Anticommuting sets for six Majorana fermions with six couplings

The γᵢ are Hermitian, with γᵢγⱼ + γⱼγᵢ = 2δᵢⱼ, and act on 8 states, of both fermion parities. A string is a Hermitian product such as iγ₁γ₂, and squares to 1. Enclose the lowest eigenvalue E₀ of
  (a) H = γ₁γ₂γ₃γ₄ − γ₁γ₂γ₄γ₆ + γ₁γ₃γ₄γ₅ + 2γ₁γ₃γ₄γ₆ + γ₁γ₃γ₅γ₆ + 2γ₂γ₃γ₄γ₆
  (b) H = −γ₁γ₂γ₃γ₄ + 2γ₁γ₂γ₄γ₆ − 3γ₁γ₃γ₄γ₅ + 2γ₁γ₃γ₄γ₆ − 2γ₁γ₃γ₅γ₆ − γ₂γ₃γ₄γ₆
  (c) H = 2γ₁γ₂γ₃γ₄ + 3γ₁γ₂γ₄γ₆ + γ₁γ₃γ₄γ₅ − 2γ₁γ₃γ₄γ₆ − 2γ₁γ₃γ₅γ₆ + 2γ₂γ₃γ₄γ₆

Bounds are rounded outwards (lower ones down, upper ones up). Percentages come from the rounded numbers as printed.

(a) Giving each term its own lowest eigenvalue, E₀ ≥ −8. These terms anticommute:
  γ₁γ₂γ₃γ₄ with γ₁γ₂γ₄γ₆, γ₁γ₃γ₄γ₅, γ₁γ₃γ₄γ₆, γ₂γ₃γ₄γ₆
  γ₁γ₂γ₄γ₆ with γ₁γ₃γ₄γ₆, γ₂γ₃γ₄γ₆
  γ₁γ₃γ₄γ₅ with γ₁γ₃γ₄γ₆, γ₁γ₃γ₅γ₆
  γ₁γ₃γ₄γ₆ with γ₁γ₃γ₅γ₆, γ₂γ₃γ₄γ₆
A sum Σ aP of mutually anticommuting strings squares to Σ a², so it is at least −√(Σ a²). Splitting the terms into such groups,
  γ₁γ₂γ₃γ₄ − γ₁γ₂γ₄γ₆ + 2γ₁γ₃γ₄γ₆ + 2γ₂γ₃γ₄γ₆ ≥ −√(1 + 1 + 4 + 4) = −√10
  γ₁γ₃γ₄γ₅ + γ₁γ₃γ₅γ₆ ≥ −√(1 + 1) = −√2
and E₀ ≥ −√2 − √10 ≥ −4.5765.

Putting a = ⟨P⟩ gives Σ⟨P⟩² ≤ 1 on any such set. These inequalities can be added with weights, even where the sets overlap. The weighted sets
  5 × {γ₁γ₂γ₃γ₄, γ₁γ₂γ₄γ₆, γ₁γ₃γ₄γ₆, γ₂γ₃γ₄γ₆}
  3 × {γ₁γ₃γ₄γ₅, γ₁γ₃γ₄γ₆, γ₁γ₃γ₅γ₆}
add up to 5⟨γ₁γ₂γ₃γ₄⟩² + 5⟨γ₁γ₂γ₄γ₆⟩² + 3⟨γ₁γ₃γ₄γ₅⟩² + 8⟨γ₁γ₃γ₄γ₆⟩² + 3⟨γ₁γ₃γ₅γ₆⟩² + 5⟨γ₂γ₃γ₄γ₆⟩² ≤ 8. By Cauchy–Schwarz, with each squared coupling divided by its coefficient in that sum,
  ⟨H⟩² ≤ 8·(1/5 + 1/5 + 1/3 + 4/8 + 1/3 + 4/5) = 284/15,
so E₀ ≥ −4.3513.

For an upper bound, start from the uniform mixture with γ₂γ₃γ₄γ₆ = γ₁γ₃γ₅γ₆ = −1. With c = cos θ and s = sin θ, U = exp(iθG/2) has U†PU = cP + i·sPG if P anticommutes with G. Apply U in turn for
  G = iγ₄γ₅, c₁ = 4/5, s₁ = −3/5
  G = iγ₄γ₆, c₂ = 21/29, s₂ = 20/29
  G = iγ₁γ₃, c₃ = 15/17, s₃ = −8/17
  G = iγ₁γ₆, c₄ = 12/13, s₄ = 5/13
Only products of the fixed strings have nonzero means in the starting state, so ⟨γ₁γ₂γ₃γ₄⟩ = −c₁c₃s₄ = −60/221, ⟨γ₁γ₂γ₄γ₆⟩ = −c₁s₃ = 32/85, ⟨γ₁γ₃γ₄γ₅⟩ = −c₁s₂c₄ = −192/377, ⟨γ₁γ₃γ₄γ₆⟩ = s₁ = −3/5, ⟨γ₁γ₃γ₅γ₆⟩ = −c₁c₂ = −84/145, ⟨γ₂γ₃γ₄γ₆⟩ = −c₁c₃c₄ = −144/221. This gives ⟨H⟩ = −60/221 − 32/85 − 192/377 + 2·(−3/5) − 84/145 + 2·(−144/221) ≤ −4.2397.

Hence −4.3513 ≤ E₀ ≤ −4.2397, a gap of 2.6% of the trial energy's depth below the spectrum's mean (at 0). Numerically (uncertified) E₀ ≈ −4.3166, so the upper bound has 69% of the slack.

(b) Term by term, E₀ ≥ −11. Grouping the terms,
  −γ₁γ₂γ₃γ₄ + 2γ₁γ₂γ₄γ₆ − γ₂γ₃γ₄γ₆ ≥ −√(1 + 4 + 1) = −√6
  −3γ₁γ₃γ₄γ₅ + 2γ₁γ₃γ₄γ₆ − 2γ₁γ₃γ₅γ₆ ≥ −√(9 + 4 + 4) = −√17
and E₀ ≥ −√6 − √17 ≥ −6.5726.

The weighted sets
  2 × {γ₁γ₂γ₃γ₄, γ₁γ₂γ₄γ₆, γ₁γ₃γ₄γ₆, γ₂γ₃γ₄γ₆}
  3 × {γ₁γ₃γ₄γ₅, γ₁γ₃γ₄γ₆, γ₁γ₃γ₅γ₆}
add up to 2⟨γ₁γ₂γ₃γ₄⟩² + 2⟨γ₁γ₂γ₄γ₆⟩² + 3⟨γ₁γ₃γ₄γ₅⟩² + 5⟨γ₁γ₃γ₄γ₆⟩² + 3⟨γ₁γ₃γ₅γ₆⟩² + 2⟨γ₂γ₃γ₄γ₆⟩² ≤ 5. By Cauchy–Schwarz,
  ⟨H⟩² ≤ 5·(1/2 + 4/2 + 9/3 + 4/5 + 4/3 + 1/2) = 122/3,
so E₀ ≥ −6.3771.

For an upper bound, start from the uniform mixture with γ₁γ₂γ₄γ₆ = −1, γ₁γ₃γ₅γ₆ = 1. Apply U in turn for
  G = iγ₄γ₆, c₁ = 3/5, s₁ = 4/5
  G = iγ₂γ₃, c₂ = 12/13, s₂ = 5/13
  G = iγ₁γ₃, c₃ = 12/13, s₃ = 5/13
  G = iγ₃γ₆, c₄ = 40/41, s₄ = −9/41
Then ⟨γ₁γ₂γ₃γ₄⟩ = −c₂c₃s₄ = 1296/6929, ⟨γ₁γ₂γ₄γ₆⟩ = −c₂c₃c₄ = −5760/6929, ⟨γ₁γ₃γ₄γ₅⟩ = s₁c₂c₄ = 384/533, ⟨γ₁γ₃γ₄γ₆⟩ = −s₂ = −5/13, ⟨γ₁γ₃γ₅γ₆⟩ = c₁c₂ = 36/65, ⟨γ₂γ₃γ₄γ₆⟩ = c₂s₃ = 60/169. This gives ⟨H⟩ = −1296/6929 + 2·(−5760/6929) − 3·(384/533) + 2·(−5/13) − 2·(36/65) − 60/169 ≤ −6.2429.

Hence −6.3771 ≤ E₀ ≤ −6.2429, a gap of 2.1% of the trial energy's depth below the spectrum's mean (at 0). Numerically E₀ ≈ −6.2939, so the lower bound has 62% of the slack.

(c) Term by term, E₀ ≥ −12. Grouping the terms,
  2γ₁γ₂γ₃γ₄ + 3γ₁γ₂γ₄γ₆ − 2γ₁γ₃γ₄γ₆ + 2γ₂γ₃γ₄γ₆ ≥ −√(4 + 9 + 4 + 4) = −√21
  γ₁γ₃γ₄γ₅ − 2γ₁γ₃γ₅γ₆ ≥ −√(1 + 4) = −√5
and E₀ ≥ −√5 − √21 ≥ −6.8187.

The weighted sets
  2 × {γ₁γ₂γ₃γ₄, γ₁γ₂γ₄γ₆, γ₁γ₃γ₄γ₆, γ₂γ₃γ₄γ₆}
  1 × {γ₁γ₃γ₄γ₅, γ₁γ₃γ₄γ₆, γ₁γ₃γ₅γ₆}
add up to 2⟨γ₁γ₂γ₃γ₄⟩² + 2⟨γ₁γ₂γ₄γ₆⟩² + ⟨γ₁γ₃γ₄γ₅⟩² + 3⟨γ₁γ₃γ₄γ₆⟩² + ⟨γ₁γ₃γ₅γ₆⟩² + 2⟨γ₂γ₃γ₄γ₆⟩² ≤ 3. By Cauchy–Schwarz,
  ⟨H⟩² ≤ 3·(4/2 + 9/2 + 1 + 4/3 + 4 + 4/2) = 89/2,
so E₀ ≥ −√178/2 ≥ −6.6709.

For an upper bound, start from the uniform mixture with γ₁γ₂γ₄γ₆ = −1, γ₁γ₃γ₅γ₆ = 1. Apply U in turn for
  G = iγ₁γ₃, c₁ = 4/5, s₁ = −3/5
  G = iγ₂γ₃, c₂ = 15/17, s₂ = −8/17
  G = iγ₃γ₆, c₃ = 15/17, s₃ = 8/17
Then ⟨γ₁γ₂γ₃γ₄⟩ = −c₁c₂s₃ = −96/289, ⟨γ₁γ₂γ₄γ₆⟩ = −c₁c₂c₃ = −180/289, ⟨γ₁γ₃γ₄γ₅⟩ = −s₁s₂c₃ = −72/289, ⟨γ₁γ₃γ₄γ₆⟩ = −c₁s₂ = 32/85, ⟨γ₁γ₃γ₅γ₆⟩ = c₂ = 15/17, ⟨γ₂γ₃γ₄γ₆⟩ = s₁ = −3/5. This gives ⟨H⟩ = 2·(−96/289) + 3·(−180/289) − 72/289 − 2·(32/85) − 2·(15/17) + 2·(−3/5) = −9392/1445 ≤ −6.4996.

Hence −6.6709 ≤ E₀ ≤ −6.4996, a gap of 2.6% of the trial energy's depth below the spectrum's mean (at 0). Numerically E₀ ≈ −6.6332, so the upper bound has 78% of the slack.